Counting the levels of a Coulomb-plus-logarithmic potential for bottomonium

In the continuum in three dimensions, H = −0.2∇² + V(r), in GeV and GeV⁻¹, for two quarks of mass 5, with V(r) = −0.1/r + 0.6 ln r. For E = 1.4, 1.2 and 1, limit the number N(ℓ) of levels below E with angular momentum ℓ, and the total Σ(2ℓ + 1)N(ℓ).

Limits and their constants are rounded outwards to the digits shown (lower ones down, upper ones up), before being turned into whole counts. The tables' limits and the percentages come from the printed numbers.

In t = ln r, N(ℓ) counts the levels of −d²/dt² − q below −λ², where λ = ℓ + ½ and q = r²(E − V)/0.2. At E = 1.4, q = 0.5r + 7r² − 3r² ln r, which peaks at r ≈ 6.3 and vanishes at 10.5. As q ≤ 61.84 ≤ 8.5², only ℓ ≤ 7 can count (Hardy). Each nodal interval needs its own share of ∫q₊^p dt, where q₊ = max(q, 0) (Bargmann for p = 1, otherwise Glaser–Martin–Grosse–Thirring):
∫q₊ dt ≈ 84.955, times 1/2, gives N ≤ 42.48/λ
∫q₊² dt ≈ 3559.6, times 3/16, gives N ≤ 667.5/λ³
∫q₊⁴ dt ≈ 9418100, times 945/8192, gives N ≤ 1087000/λ⁷
∫√q₊ dt ≈ 16.661, times 2/π, gives N ≤ 10.61, as V is monotonic (Calogero–Cohn)
Solvable wells in t, with y ∝ r^b, give both limits. Morse's c + A(2y − y²) has ⌈(√A − √(λ² − c))/|b| − ½⌉ levels. Pöschl and Teller's c + Ay/(1 + y)² has ⌈(√(A + b²/4) − 2√(λ² − c))/b − ½⌉ levels. A negative count means none. Interval arithmetic proves:
(a) Aimed at ℓ = 5, y = (r/6.3)^(5/4) allows q ≥ −19.25 + 81(2y − y²), so N ≥ ⌈6.700 − 4√(λ² + 19.25)/5⌉.
(b) Aimed at ℓ = 0, y = (r/6.3)^(3/2) allows q ≥ −0.18 + 61(2y − y²), so N ≥ ⌈4.706 − 2√(λ² + 0.18)/3⌉.
(c) Aimed at ℓ = 5, y = (r/5.7)⁴ allows q ≤ 22.43 + 188y/(1 + y)², so N ≤ ⌈2.965 − √(λ² − 22.43)/2⌉ for λ² > 22.43.
(d) Aimed at ℓ = 0, y = r/5.9 allows q ≤ 63(2y − y²), so N ≤ ⌈7.438 − λ⌉.
The table has the three integral limits that depend on λ, which are to be rounded down, and the lettered ones, which are to be rounded up. Then come the range that all the limits prove, Calogero and Cohn's included, and the true N from a validated node count.
ℓ | p=1 | p=2 | p=4 | (a) | (b) | (c) | (d) | proved | N
0 | 84.96 | 5340 | 140000000 | 3.16 | 4.26 | none | 6.94 | 5–7 | 5
1 | 28.4 | 198 | 63700 | 2.99 | 3.66 | none | 5.94 | 4–6 | 4
2 | 16.992 | 42.8 | 1790 | 2.66 | 3.01 | none | 4.94 | 4–5 | 4
3 | 12.2 | 15.6 | 169 | 2.21 | 2.35 | none | 3.94 | 3–4 | 3
4 | 9.44 | 7.33 | 29.1 | 1.67 | 1.69 | none | 2.94 | 2–3 | 2
5 | 7.73 | 4.02 | 7.14 | 1.07 | 1.02 | 1.57 | 1.94 | 2 | 2
6 | 6.54 | 2.44 | 2.22 | 0.42 | 0.36 | 0.74 | 0.94 | 1 | 1
7 | 5.67 | 1.59 | 0.82 | −0.26 | −0.31 | 0.06 | −0.06 | 0 | 0
The total, 111, is bracketed by 5 + 12 + 20 + 21 + 18 + 22 + 13 = 111 and 7 + 18 + 25 + 28 + 27 + 22 + 13 = 140. For ℓ ≤ 7, Bargmann alone allows 643, and all the integrals 293. Numerically, as λ rises from ½, N drops at λ ≈ 1.24, 2.78, 4.28, 5.73 and 7.16. These have Σλ ≈ 21.19 and Σλ³ ≈ 657.0, which are 50% and 98% of their Lieb–Thirring limits, 42.48 and 667.5.

At E = 1.2, q = 0.5r + 6r² − 3r² ln r, which peaks at r ≈ 4.6 and vanishes at 7.55. As q ≤ 32.39 ≤ 6.5², only ℓ ≤ 5 can count. The integrals are about 44.685, 979.80, 711180 and 12.153, so N ≤ 22.35/λ, 183.8/λ³, 82040/λ⁷ and 7.74.
(a) Aimed at ℓ = 4, y = (r/4.6)^(5/4) allows q ≥ −11.7 + 44(2y − y²), so N ≥ ⌈4.806 − 4√(λ² + 11.7)/5⌉.
(b) Aimed at ℓ = 0, y = (r/4.6)^(3/2) allows q ≥ −0.05 + 32(2y − y²), so N ≥ ⌈3.271 − 2√(λ² + 0.05)/3⌉.
(c) Aimed at ℓ = 4, y = (r/4.3)⁴ allows q ≤ 14.63 + 76y/(1 + y)², so N ≤ ⌈1.737 − √(λ² − 14.63)/2⌉ for λ² > 14.63.
(d) Aimed at ℓ = 0, y = r/4.2 allows q ≤ 33(2y − y²), so N ≤ ⌈5.245 − λ⌉.
ℓ | p=1 | p=2 | p=4 | (a) | (b) | (c) | (d) | proved | N
0 | 44.7 | 1480 | 10600000 | 2.04 | 2.90 | none | 4.75 | 3–5 | 4
1 | 14.9 | 54.5 | 4810 | 1.81 | 2.25 | none | 3.75 | 3–4 | 3
2 | 8.94 | 11.8 | 135 | 1.41 | 1.59 | none | 2.75 | 2–3 | 2
3 | 6.39 | 4.29 | 12.8 | 0.89 | 0.93 | none | 1.75 | 1–2 | 2
4 | 4.97 | 2.02 | 2.20 | 0.28 | 0.26 | 0.56 | 0.75 | 1 | 1
5 | 4.07 | 1.11 | 0.54 | −0.38 | −0.40 | −0.23 | −0.25 | 0 | 0
The total, 46, is bracketed by 3 + 9 + 10 + 7 + 9 = 38 and 5 + 12 + 15 + 14 + 9 = 55.

At E = 1, q = 0.5r + 5r² − 3r² ln r, which peaks at r ≈ 3.3 and vanishes at 5.46. As q ≤ 17.1 ≤ 4.5², only ℓ ≤ 3 can count. The integrals are about 23.712, 274.05, 55383 and 8.9162, so N ≤ 11.86/λ, 51.39/λ³, 6389/λ⁷ and 5.68.
(a) Aimed at ℓ = 0, y = (r/3.3)^(3/2) allows q ≥ −0.02 + 17(2y − y²), so N ≥ ⌈2.248 − 2√(λ² + 0.02)/3⌉.
(b) Aimed at ℓ = 2, y = (r/3)³ allows q ≤ 3.9 + 56y/(1 + y)², so N ≤ ⌈2.045 − 2√(λ² − 3.9)/3⌉ for λ² > 3.9.
(c) Aimed at ℓ = 0, y = r/3.3 allows q ≤ 0.1 + 17(2y − y²), so N ≤ ⌈3.624 − √(λ² − 0.1)⌉.
ℓ | p=1 | p=2 | p=4 | (a) | (b) | (c) | proved | N
0 | 23.8 | 412 | 818000 | 1.90 | none | 3.24 | 2–4 | 2
1 | 7.91 | 15.3 | 374 | 1.24 | none | 2.16 | 2–3 | 2
2 | 4.75 | 3.29 | 10.5 | 0.57 | 1.03 | 1.15 | 1–2 | 1
3 | 3.39 | 1.20 | 0.994 | −0.09 | 0.12 | 0.14 | 0 | 0
The total, 13, is bracketed by 2 + 6 + 5 = 13 and 4 + 9 + 10 = 23.